An electron in a layer with an electric field: local-energy bounds

In effective atomic units, H = −½ d²/dz² + 0.1z acts in the 1D continuum region 0 < z < 6, with ψ = 0 on both walls. The electric force is 0.1, towards the left wall. Bound E, the second level, from both sides.

Bounds, including intermediate ones, are rounded outwards (lower ones down, upper ones up). Gaps and shortfalls come from the printed numbers.

Since 0.1z ≥ 0, and the second level without it is at least 0.5483, E ≥ 0.5483.

Put z = 6x and write ψ = f(x). On 0 < x < 1,
  Hf = [−5f″ + 216x f]/360.
The boundary conditions are f(0) = 0 and f(1) = 0. Any such f with one simple node and a bounded local energy e = Hf/f is the second eigenfunction of H − e, with eigenvalue 0, so E lies between the extremes of e. The node is put at x = 3/7. For e to stay finite, f needs f″(0) = 0, f″(1) = 0 and f″(3/7) = 0.

The simplest choice is f = 1593x − 24690x³ + 52700x⁴ − 40383x⁵ + 10780x⁶ = x(1 − x)(3 − 7x)(531 + 1770x − 3569x² + 1540x³). Then e = (20575 − 9692x + 31860x² − 64242x³ + 27720x⁴)/(15930 + 53100x − 107070x² + 46200x³), which is least at x = 1 and greatest at x = 0, so 0.762 ≤ E ≤ 1.292.

Degree 8 allows:
  f = x(1 − x)(3 − 7x)(63 + 210x − 139x² − 667x³ + 844x⁴ − 279x⁵) = 189x − 2076x³ + 859x⁴ + 8229x⁵ − 13946x⁶ + 8698x⁷ − 1953x⁸,
  f′ = 189 − 6228x² + 3436x³ + 41145x⁴ − 83676x⁵ + 60886x⁶ − 15624x⁷,
  f″ = −12456x + 10308x² + 164580x³ − 418380x⁴ + 365316x⁵ − 109368x⁶,
  360·Hf = 62280x − 10716x² − 822900x³ + 1643484x⁴ − 1641036x⁵ + 2324304x⁶ − 3012336x⁷ + 1878768x⁸ − 421848x⁹,
  e = (1730 + 5469x − 8665x² + 4008x³ − 12006x⁴ + 15192x⁵ − 5022x⁶)/(1890 + 6300x − 4170x² − 20010x³ + 25320x⁴ − 8370x⁵).
Expand both polynomials in x^j(1 − x)^(6 − j):
j | numerator | denominator | ratio
0 | 1730 | 1890 | 0.915
1 | 15849 | 17640 | 0.898
2 | 44630 | 55680 | 0.802
3 | 58638 | 64110 | 0.915
4 | 28668 | 31620 | 0.907
5 | 6269 | 8400 | 0.746
6 | 706 | 960 | 0.735
The denominators are positive, so f has no other zero and e is a weighted mean of the ratios. Rows 6 and 0, rounded outwards, prove 0.735 ≤ E ≤ 0.916.

The next level is Δ ≈ 0.683 higher. Polynomials that share a numerical solution's node, near x = 0.4344, are fitted to flatten e about its energy. Checked exactly, they give:
degree | lower | upper | gap/Δ | seconds
8 | 0.837 | 0.872 | 0.051 | 0.01
10 | 0.8541 | 0.8579 | 0.0056 | 0.07
12 | 0.85573 | 0.85596 | 3.4e-4 | 0.03
14 | 0.8558390 | 0.8558445 | 8.1e-6 | 0.04
17 | 0.855841766 | 0.855841797 | 4.5e-8 | 0.07

At E ≈ 0.8558 the eigenfunction's series begins x − 10.3x³ + 3.6x⁴ + 31.6x⁵, and f/189 begins x − 11.0x³ + 4.54x⁴ + 43.5x⁵. The printed f of degree 8 has ⟨z⟩ ≈ 3.098, against 3.133 for the eigenfunction (both uncertified). Its bounds are 0.27 Δ apart, while its mean energy is only 8.1e-4 Δ above E (from unrounded values). With the node held at 3/7, the fit of degree 17 gives only 0.840 ≤ E ≤ 0.881, a gap of 0.060 Δ. The comparison bound falls short of the best upper bound by 0.45 Δ (potential's minimum).

Local-energy bounds on the same level as the outer wall moves:
outer wall's z | lower | upper
4.2 | 1.33101 | 1.33102
5.4 | 0.95214 | 0.95215
6 | 0.85584 | 0.85585
7.8 | 0.72865 | 0.72866